Free energy of the Ising antiferromagnet in a field on the stacked honeycomb lattice

The infinite stacked honeycomb lattice has sites A and B in each cell (x,y,z). The bonds are A–A(0,0,1), A–B, A–B(−1,0,0), A–B(0,−1,0), B–B(0,0,1) and their translates, where a bare letter means cell 0. Each site has a spin + or −, and δᵢⱼ is 1 for equal spins and 0 otherwise, while uᵢ is 1 for + and 0 for −. The Boltzmann weight has a factor (4/5)^δᵢⱼ for each bond and (5/2)^uᵢ for each site. Up to a shift of the energy's zero, that is H = −ΣJσᵢσⱼ − hΣσᵢ with βJ = −0.112 and βh = 0.458. Z sums these weights on a box of N sites with free boundaries. Bound p = lim (ln Z)/N, which is −βf per site.

Bounds are rounded outwards (lower ones down, upper ones up). Gaps and percentages come from the printed numbers.

Give the states +, − independent probabilities (7/11, 4/11) on every site. By Gibbs–Bogoliubov, p is at least any state's entropy plus its mean log weight, here 0.65548 + 1.34298 ln(4/5) + (7/11) ln(5/2), so p ≥ 0.9388.

Order the sites by z, then y, then x, then letter, and write the weight as a product of one factor W per site, which depends on that site and on a few earlier ones, its shield. Summing over the last site turns its W into a number R(shield), and so on backwards, so each site multiplies Z by between min R and max R. Moving a positive factor from some sites in one W to their translates in another leaves p unchanged, and can make R more even. Each site is numbered 0, and its shield 1, 2, … is the first k of its list, but always includes those before the semicolon, with which it interacts.
A: B(−1,0,0), B(0,−1,0), A(0,0,−1); B(0,0,−1), B(1,−1,0), A(0,1,−1), A(1,0,−1), A(1,−1,0), B(−1,1,−1), B(0,1,−1), A(−1,0,0), A(0,−1,0), B(1,0,−1)
B: A, B(0,0,−1); B(1,−1,0), A(0,1,−1), A(1,0,−1), B(0,1,−1), B(1,0,−1), B(−1,1,−1), B(−1,0,0), A(1,1,−1), B(2,−1,0), A(0,2,−1), B(0,−1,0)

With nothing moved, only the sites that interact with site 0 matter.
A: W = (4/5)^(δ₀₁ + δ₀₂ + δ₀₃) · (5/2)^u₀, so R(+++) = 32/25 + 1 = 57/25, R(++−) = R(+−+) = R(−++) = 8/5 + 4/5 = 12/5, R(+−−) = R(−+−) = R(−−+) = 2 + 16/25 = 66/25, R(−−−) = 5/2 + 64/125 = 753/250.
B: W = (4/5)^(δ₀₁ + δ₀₂) · (5/2)^u₀, so R(++) = 8/5 + 1 = 13/5, R(+−) = R(−+) = 2 + 4/5 = 14/5, R(−−) = 5/2 + 16/25 = 157/50.
Hence 57/25 × 13/5 ≤ e^(2p) ≤ 753/250 × 157/50, and 0.889 ≤ p ≤ 1.124.

At k = 2, move factors from 3 of A to 0 of A; 1 of A to 0 of B; 2 of A to 0 of B; 1 of B to 0 of A and 2 of B to 0 of B.
A: W = (4/5)^(δ₀₁ + δ₀₂ + δ₀₃) · (5/2)^u₀ · (12/13)^(u₀ − u₁ − u₂ − u₃) · (13/14)^u₀, so R(+++) = 1.395 + 1.271 = 2.666, R(++−) = R(+−+) = R(−++) = 1.6095 + 0.9389 ≈ 2.548, R(+−−) = R(−+−) = R(−−+) = 1.857 + 0.693 = 2.550, R(−−−) = 2.143 + 0.512 = 2.655.
B: W = (4/5)^(δ₀₁ + δ₀₂) · (5/2)^u₀ · (12/13)^(2u₀) · (14/13)^(−u₀ + u₁ + u₂), so R(++) = 1.468 + 1.160 = 2.628, R(+−) = R(−+) = 1.704 + 0.862 = 2.566, R(−−) = 1.978 + 0.640 = 2.618.
Hence, rounding outwards, 2.548 × 2.565 ≤ e^(2p) ≤ 2.667 × 2.628, and 0.938 ≤ p ≤ 0.974.

At k = 4, move factors from 1,2 of B to 0,4 of A; 3 of A to 0 of A; 1 of A to 0 of B; 2 of A to 0 of B; 1 of B to 0 of A and 2 of B to 0 of B.
A: W = (4/5)^(δ₀₁ + δ₀₂ + δ₀₃) · (5/2)^u₀ · (44/43)^δ₀₄ · (12/13)^(u₀ − u₁ − u₂ − u₃) · (27/29)^u₀, so R(++++) = 2.703, R(+++−) = 2.700, R(++−+) = R(+−++) = R(−+++) = 2.590, R(++−−) = R(+−+−) = R(−++−) = 2.575, R(+−−+) = R(−+−+) = R(−−++) = 2.599, R(+−−−) = R(−+−−) = R(−−+−) = 1.8621 + 0.7095 ≈ 2.572, R(−−−+) = 2.199 + 0.512 = 2.711, R(−−−−) = 2.672.
B: W = (4/5)^(δ₀₁ + δ₀₂) · (5/2)^u₀ · (43/44)^δ₁₂ · (12/13)^(2u₀) · (29/27)^(−u₀ + u₁ + u₂), so R(++++) = R(+++−) = R(++−+) = R(++−−) = 1.431 + 1.127 = 2.558, R(−−++) = R(−−+−) = R(−−−+) = R(−−−−) = 1.9382 + 0.6255 ≈ 2.564, and otherwise R = 2.563.
Hence, rounding outwards, 2.571 × 2.558 ≤ e^(2p) ≤ 2.711 × 2.564, and 0.941 ≤ p ≤ 0.970.

Next, arbitrary moved factors are optimized for each side separately, the lower one by a local search. The upper bound is then the Markov entropy decomposition, which replaces the entropy per site by that of a site given its shield. Gaps are relative to Δ = p − 0.8724, the gain over uniformly random states, which is 0.0799 at the midpoint of the best bounds.
k | shield states | p ≥ | p ≤ | gap/Δ | time
2 | 12 | 0.942 | 0.972 | 38% | 0.1 s
3 | 16 | 0.943 | 0.964 | 26% | 0.1 s
4 | 32 | 0.947 | 0.959 | 15% | 0.2 s
5 | 64 | 0.9503 | 0.9539 | 4.5% | 0.2 s
7 | 256 | 0.9515 | 0.9529 | 1.8% | 0.4 s
9 | 1,024 | 0.95200 | 0.95255 | 0.69% | 1 s
11 | 4,096 | 0.95204 | 0.95255 | 0.64% | 5 s
13 | 16,384 | 0.95211 | 0.95239 | 0.35% | 41 s

Adding B(1,−1,0) for A and A(1,0,−1) for B at k = 5 divides the gap by 3.3, while adding B(1,−1,0) for B at k = 3 removes 30% of it. The Bethe approximation, 0.95207, lies 0.050% of Δ below the best lower bound. At k = 7, the upper bound is 1.124 with nothing moved, 0.9720 with one-site factors, 0.9532 with pairs and 0.9529 with triples, as with all factors.

The local distribution that attains the k = 13 upper bound has, uncertified, ⟨δᵢⱼ⟩ = 0.490 and ⟨uᵢ⟩ = 0.639, against 0.537 and 0.636 in the product state. With the weight (5/2)^(uᵢ) changed to w^(uᵢ), the bounds on p are these.
w | product state ≥ | k = 7 ≥ | k = 7 ≤
4/3 | 0.564 | 0.5792 | 0.5813
5/3 | 0.690 | 0.7045 | 0.7064
2 | 0.799 | 0.8125 | 0.8142
5/2 | 0.938 | 0.9515 | 0.9529
3 | 1.059 | 1.0706 | 1.0718
4 | 1.258 | 1.26823 | 1.26901
6 | 1.558 | 1.56619 | 1.56663